Six impenetrable particles of unequal masses

Point particles of masses 3, 4, 3, 3, 4 and 4 keep that order in a hard box of length 1. H = −Σ(1/mᵢ)∂ᵢ², and ψ vanishes at every contact, so this is a billiard in a 6-simplex. Bound its ground energy E, in units of π².

Bounds are rounded outwards (lower ones down, upper ones up). Percentages come from the printed bounds.

Equal masses m are free fermions with E = 91/m, and adding mass lowers E, so 91/4 ≤ E ≤ 91/3.

Let s₀, …, s₆ be the gaps. Their product φ is positive, and its local energy Hφ/φ, whose minimum is a lower bound (Barta), is 2/(3s₀s₁) + 1/(2s₁s₂) + 2/(3s₂s₃) + 2/(3s₃s₄) + 1/(2s₄s₅) + 1/(2s₅s₆). Apply AM–GM with the weights (8, 5, 6, 6, 5, 7)/37. The resulting monomial is least at s = (8, 13, 11, 12, 11, 12, 7)/74, so π²E ≥ 8×37³/(7⁷·8⁸·11²²·12²⁴·13¹³·18¹²·20¹⁰·24⁸·28⁷)^(1/37), or E ≥ 16.46.

Dropping the kinetic energy of every (k + 1)-th particle turns it into a wall that may stand anywhere. A block between walls costs e/length², and by Hölder the blocks together cost at least (Σ∛e)³. Unequal blocks are triangles and tetrahedra, certified by finite elements. Their e and all cube roots are rounded down.

k | frozen particles | blocks' masses and e | cost
1 | 1, 3, 5 | (4) 1/4; (3) 1/3; (4) 1/4 | (0.629 + 0.693 + 0.629)³ ≥ 7.426
1 | 2, 4, 6 | (3) 1/3; (3) 1/3; (4) 1/4 | (0.693 + 0.693 + 0.629)³ ≥ 8.181
2 | 1, 4 | (4, 3) 1.450; (4, 4) 5/4 | (1.131 + 1.077)³ ≥ 10.76
2 | 2, 5 | (3) 1/3; (3, 3) 5/3; (4) 1/4 | (0.693 + 1.185 + 0.629)³ ≥ 15.75
2 | 3, 6 | (3, 4) 1.450; (3, 4) 1.450 | (1.131 + 1.131)³ ≥ 11.57
3 | 1, 5 | (4, 3, 3) 4.237; (4) 1/4 | (1.618 + 0.629)³ ≥ 11.34
3 | 2, 6 | (3) 1/3; (3, 3, 4) 4.237 | (0.693 + 1.618)³ ≥ 12.34
3 | 3 | (3, 4) 1.450; (3, 4, 4) 3.888 | (1.131 + 1.572)³ ≥ 19.74
3 | 4 | (3, 4, 3) 4.304; (4, 4) 5/4 | (1.626 + 1.077)³ ≥ 19.74

Each particle moves in k of its k + 1 rows, so E ≥ 7.426 + 8.181 ≥ 15.60, E ≥ (10.76 + 15.75 + 11.57)/2 ≥ 19.04 and E ≥ (11.34 + 12.34 + 19.74 + 19.74)/3 ≥ 21.05. From above, try Πsᵃ, with a power a for each gap.

gap | adjacent Σ1/m | a | Σ(1/m)/(2a − 1) | mean s
s₀ | 1/3 | 5/4 | 2/9 | 3.5/27 = 0.130
s₁ | 1/3 + 1/4 = 7/12 | 3/2 | 7/24 | 4/27 = 0.148
s₂ | 1/4 + 1/3 = 7/12 | 3/2 | 7/24 | 4/27 = 0.148
s₃ | 1/3 + 1/3 = 2/3 | 3/2 | 1/3 | 4/27 = 0.148
s₄ | 1/3 + 1/4 = 7/12 | 3/2 | 7/24 | 4/27 = 0.148
s₅ | 1/4 + 1/4 = 1/2 | 3/2 | 1/4 | 4/27 = 0.148
s₆ | 1/4 | 5/4 | 1/6 | 3.5/27 = 0.130

With Σ(2a + 1) = 27 and the fourth column's sum, Dirichlet's integral gives π²E ≤ 26×25×(133/72)/4. A polynomial factor improves on it:

degree | terms | E ≤ | excess over 22.75 | time
0 | 1 | 30.42 | 34% | 6 ms
1 | 7 | 30.03 | 32% | 7 ms
2 | 28 | 28.11 | 24% | 8 ms
3 | 84 | 27.57 | 21% | 20 ms

So 22.75 ≤ E ≤ 27.57, where the lower bound is the equal-mass one, which no later step beats. The last trial state has the mean gaps (0.125, 0.151, 0.153, 0.160, 0.153, 0.144, 0.114).